A spin-8 Bose gas with collision energies 7, 2, 5, 4, 0, 7, 4, 8, 6: bounds for all particle numbers

N bosons of spin f = 8 share one spatial mode, so each has 17 states. With n_F the number of pairs of total spin F = 0, 2, 4, 6, 8, 10, 12, 14, 16,
H = 7 n₀ + 2 n₂ + 5 n₄ + 4 n₆ + 7 n₁₀ + 4 n₁₂ + 8 n₁₄ + 6 n₁₆.
Bound the ground-state energy E_N for every N, and the energy per pair e = lim 2E_N/N².

Bounds are rounded outwards (lower ones down, upper ones up), and the certificate's constant and x_F terms down. Gaps and percentages come from the printed numbers, and pair fractions are rounded to sum to 1.

The energy per pair is linear in the fractions x_F of pairs with each F, and any condensate bounds it from above. In one Zeeman state the x_F are squared Clebsch–Gordan coefficients, and the energies are about 6 for |8⟩, 6.968 for |7⟩, 5.804 for |6⟩, 6.304 for |5⟩, 4.841 for |4⟩, 5.079 for |3⟩, 5.227 for |2⟩, 4.927 for |1⟩ and 5.164 for |0⟩. The lowest has x = (0, 0, 0, 0, 99/437, 572/3933, 286/2001, 364/2139, 2548/8091). Among all superpositions of two Zeeman states, the following have the two lowest interior minima. The state √p |8⟩ + √(1 − p) |−4⟩ has at most 6 p² + 4.8407 (1 − p)² + 6.0462 p(1 − p), which is at most 4.152 at p = 0.379. The state √p |5⟩ + √(1 − p) |−4⟩ has at most 6.3040 p² + 4.8407 (1 − p)² + 6.9520 p(1 − p), which is at most 4.397 at p = 13/40. Varying all 17 amplitudes gives e ≤ 4.026, with x ≈ (0, 0.05185, 0.00095, 0.04272, 0.30678, 0.09076, 0.14578, 0.18024, 0.18092).

For k = 1, …, 16, the rank-k multipole's square, N + 2 Σ R_k(F) n_F with the 6j symbol R_k(F) = 17{8 8 F; 8 8 k}, isn't negative. So G_k = Σ R_k(F) x_F ≥ −1/(N − 1), which tends to 0. Minimizing over the x_F under such conditions bounds e from below. Start from e ≥ 0 at x₈ = 1, and each time impose the violated one that gains most. Only the closest runners-up are named, and bounds come from the unrounded minima.
1. G₁ = (−72 x₀ − 69 x₂ − 62 x₄ − 51 x₆ − 36 x₈ − 17 x₁₀ + 6 x₁₂ + 33 x₁₄ + 64 x₁₆)/72 is −0.5 there. Imposing G₁ ≥ 0 gives e ≥ 2.160, at x₈ = 16/25 and x₁₆ = 9/25. In its place, G₇ (which was −0.16) would give 1.355, G₈ (which was −0.22) would give 1.239 and G₅ (which was −0.14) would give 1.063.
2. G₈ = (56810 x₀ − 7475 x₂ − 15755 x₄ + 20065 x₆ − 12219 x₈ + 3133 x₁₀ − 455 x₁₂ + 16393 x₁₄ + 676 x₁₆)/56810 is −0.133 there. Imposing G₈ ≥ 0 gives e ≥ 3.102, at x₀ ≈ 0.103, x₈ ≈ 0.500 and x₁₆ ≈ 0.397. In its place, G₇ (which was −0.088) would give 2.974, G₁₁ (which was −0.20) would give 2.899 and G₄ (which was −0.068) would give 2.410.
3. G₇ = (−511290 x₀ − 27807 x₂ + 214705 x₄ − 106035 x₆ − 79875 x₈ + 162565 x₁₀ − 159159 x₁₂ + 200265 x₁₄ + 16900 x₁₆)/511290 is −0.168 there. Imposing G₇ ≥ 0 gives e ≥ 3.469, at x₆ ≈ 0.097, x₈ ≈ 0.462, x₁₄ ≈ 0.216 and x₁₆ ≈ 0.225. In its place, G₁₁ (which was −0.26) would give 3.347.
4. G₁₁ = (−78660 x₀ + 38985 x₂ − 29325 x₄ + 25845 x₆ − 25074 x₈ + 19861 x₁₀ + 17561 x₁₂ + 1721 x₁₄ + 16 x₁₆)/78660 is −0.111 there. Imposing G₁₁ ≥ 0 gives e ≥ 3.766, at x₂ ≈ 0.13047, x₆ ≈ 0.09220, x₈ ≈ 0.30938, x₁₄ ≈ 0.16474 and x₁₆ ≈ 0.30321. In its place, G₄ (which was −0.16) would give 3.724.
5. G₁₂ ≈ x₀ − 0.4939 x₂ + 0.3465 x₄ − 0.2138 x₆ − 0.008 x₈ + 0.343 x₁₀ + 0.0961 x₁₂ + 0.0055 x₁₄ + 4×10⁻⁵ x₁₆ is −0.0857 there. Imposing G₁₂ ≥ 0 gives e ≥ 3.978, at x₂ ≈ 0.040, x₆ ≈ 0.127, x₈ ≈ 0.309, x₁₀ ≈ 0.143, x₁₄ ≈ 0.052 and x₁₆ ≈ 0.329. In its place, G₁₀ (which was −0.036) would give 3.823.
6. G₁₀ ≈ x₀ − 0.4232 x₂ + 0.212 x₄ − 0.0932 x₆ + 0.0551 x₈ − 0.1218 x₁₀ + 0.343 x₁₂ + 0.0667 x₁₄ + 0.0009 x₁₆ is −0.025 there. Imposing G₁₀ ≥ 0 gives e ≥ 3.983, at x₂ ≈ 0.048, x₆ ≈ 0.094, x₈ ≈ 0.309, x₁₀ ≈ 0.117, x₁₂ ≈ 0.055, x₁₄ ≈ 0.105 and x₁₆ ≈ 0.272.
All 16 now hold. As Σ x_F = 1,
7 x₀ + 2 x₂ + 5 x₄ + 4 x₆ + 7 x₁₀ + 4 x₁₂ + 8 x₁₄ + 6 x₁₆ ≥ 3.9834 + 2.047 G₁ + 4.344 G₈ + 4.357 G₇ + 4.191 G₁₁ + 2.449 G₁₂ + 0.1921 G₁₀ + 6.6265 x₀ + 2.8275 x₄,
so for every N, 3.9834 N(N − 1) − 17.5801 N ≤ 2E_N ≤ 4.026 N(N − 1). This certificate is rounded.

Unrounded, the best condensate has, for k ≤ 8, G₁ ≈ 0, G₂ ≈ 0, G₃ ≈ 0.12, G₄ ≈ 0.0018, G₅ ≈ 0, G₆ ≈ 0.15, G₇ ≈ 0.00085, G₈ ≈ 1.8×10⁻⁵. With its energy rounded up to 4.026, the excess of 0.0426 over 3.9834 comes from the certificate's terms (multiplier times value in the unrounded state), led by 2.449·0.00927 for G₁₂ (53%), 0.1921·0.0423 for G₁₀ (19%), 4.191·0.00103 for G₁₁ (10%), 4.357·0.000846 for G₇ (9%) and 2.8275·0.000945 for x₄ (6%). The other 3% is rounding and smaller terms.

Any q of the bosons have at least the q-particle ground energy, so that energy per pair also bounds e. It can be taken for the plain H, or after subtracting the best multiples of the G_k.
q | levels | e ≥, plain | e ≥, with G_k | gap | time
2 | 9 | 0.000 | 3.983 | 3.8% | 4 ms
3 | 41 | 0.000 | 3.983 | 3.8% | 0.2 s
4 | 177 | 2.048 | 3.983 | 3.8% | 1 s
Gaps are shares of 791/153 − 4.026, the gain over the mean pair energy. So 3.983 ≤ e ≤ 4.026. With the energy capped at that upper bound, the linear program proves that the optimal condensate has x₀ ≤ 0.003 and a spin per boson, √(72 G₁), of at most 1.23.

At finite N, the bounds on E_N are:
N | ≥ (same certificate) | ≥ (linear program at this N) | ≤ (diagonalization) | ≤ (condensate)
4 | −11.3 | 4.3 | 12.3 | 24.2
5 | −4.2 | 11.2 | 24.7 | 40.3
6 | 7.0 | 22.1 | 37.1 | 60.4
8 | 41.2 | 53.2 | 86.2 | 112.8